The first gap of a non-separable three-dimensional optical lattice, without searching the zone

An atom in the infinite continuum has H = −(∂x² + ∂y² + 0.75∂z²) + V, of period 2π in each coordinate, with

V = −2 C₁ − 2.5 C₂ − 2.5 C₃ − 3 C₄ + 2.5 C₅ − 2 C₆
C₁ = cos x
C₂ = cos y
C₃ = cos z
C₄ = cos x cos z
C₅ = cos y cos z
C₆ = cos x cos y cos z

All quantities are dimensionless, and Eₙ(k) is the nth Bloch level. Bound Δ = min E₂(k) − max E₁(k).

Bounds are rounded outwards (lower ones down, upper ones up). Percentages and bounds on Δ come from the printed numbers.

First compare with separable potentials. For factors in [−1, 1], a product falls short of 1 by at most the sum of their shortfalls, and is at most the mean of their squares. Both bounds are exact at the origin:

−1 + cos x + cos z ≤ C₄ ≤ 1/2 + (1/4) cos 2x + (1/4) cos 2z
−1 + cos y + cos z ≤ C₅ ≤ 1/2 + (1/4) cos 2y + (1/4) cos 2z
−2 + cos x + cos y + cos z ≤ C₆ ≤ 1/2 + (1/6) cos 2x + (1/6) cos 2y + (1/6) cos 2z
V ≥ V₋ = −5 − 2 cos x − (13/12) cos 2x − (1/3) cos 2y − (13/12) cos 2z
V ≤ V₊ = 8.25 − 7 cos x − 4.5 cos y + 0.625 cos 2y − 7.5 cos z + 0.625 cos 2z

Their bands are sums of one-dimensional bands, whose edges are periodic or antiperiodic levels. Leaving out the constants:

axis | V₋: band 1 starts above | V₋: band 2 starts above | V₊: band 1 ends below
x | −1.515 | 0.904 | −5.194
y | −0.014 | 0.231 | −2.783
z | −0.186 | −0.048 | −5.494

So E₁ ≤ 8.25 − 5.194 − 2.783 − 5.494 = −5.221 and, exciting along z, E₂ ≥ −5 − 1.515 − 0.014 − 0.048 = −6.577. These bounds overlap, so they don't decide whether there is a gap.

Next put walls at x, y, z = ±π. Every Bloch state is allowed by free (Neumann) walls, and every state within hard (Dirichlet) walls obeys any Bloch condition. So at all k, E₂ is at least the second free level N₂, and E₁ at most the first hard level D₁. The box's states separate by parity. Term by term V ≥ −(2×1 + 2.5×1 + 2.5×1 + 3×1 + 2.5×1 + 2×1) = −14.5, and subdividing the cell proves V ≥ v = −9.51.

The factor cosⁿ(x/2) vanishes on the walls, and has ⟨−∂x²⟩ = n²/(8n − 4) and ⟨cos hx⟩ = n!²/[(n − h)!(n + h)!]. The product with n = 6, 3 and 6 has kinetic energy 9/11 + 9/20 + 27/44, and ⟨C₁⟩ = 6/7, ⟨C₂⟩ = 3/4, ⟨C₃⟩ = 6/7, ⟨C₄⟩ = 36/49, ⟨C₅⟩ = 9/14 and ⟨C₆⟩ = 27/49. So D₁ ≤ −5.549.

N₂ is the least of the second all-even free level and the other parities' lowest ones.

In large bases of sines and cosines, Ritz's method and a Schur complement, with V ≥ −9.51 on the omitted functions, give:

walls | first function | its energy | lowest level | second level
free | 1 | 0 | [−5.592, −5.591] | [−3.054, −3.053]
free | sin(z/2) | 1.4375 | [−3.232, −3.231] | –
free | sin(y/2) | 1.5 | [−4.06016, −4.06015] | –
free | sin(x/2) | 1.25 | [−2.508, −2.507] | –
free | sin(y/2) sin(z/2) | 3.5625 | [−1.568, −1.567] | –
free | sin(x/2) sin(z/2) | 1.9375 | [−1.581, −1.580] | –
free | sin(x/2) sin(y/2) | 2.75 | [−1.334, −1.333] | –
free | sin(x/2) sin(y/2) sin(z/2) | 4.3125 | [0.812, 0.813] | –
hard | cos(x/2) cos(y/2) cos(z/2) | −3.1875 | [−5.58424, −5.58423] | –

So N₂ ≥ −4.06016, from the sin(y/2) level, D₁ ≤ −5.58423, and Δ ≥ 1.52407. Conversely, E₂ ≤ −4.06015 at k = (0, 1/2, 0) and E₁ ≥ −5.58424 at (1/2, 1/2, 1/2), so Δ ≤ 1.52409. Reflected in the walls, a box's states are Bloch states, and here the walls lose nothing within the precision. Smaller bases, with at least one function for each level, fall short of that upper bound on Δ as follows.

kinetic energy up to | free functions | N₂ ≥ | D₁ ≤ | Δ ≥ | relative shortfall | time
1 | 13 | −9.18 | −3.18 | −6.00 | 494% | 41 ms
2.5 | 36 | −7.87 | −3.87 | −4.00 | 362% | 0.1 s
5 | 88 | −5.67 | −5.26 | −0.41 | 127% | 44 ms
10 | 213 | −4.101 | −5.555 | 1.454 | 4.6% | 53 ms
20 | 548 | −4.06025 | −5.58390 | 1.52365 | 0.029% | 85 ms
40 | 1448 | −4.06016 | −5.58423 | 1.52407 | 0.0013% | 0.3 s

Moving one pair of walls to 0 and 2π gives N₂ ≥ −5.592 and D₁ ≤ −2.486 for x; N₂ ≥ −5.585 and D₁ ≤ −4.059 for y; N₂ ≥ −5.592 and D₁ ≤ −3.224 for z. Each of these fails to separate the bands.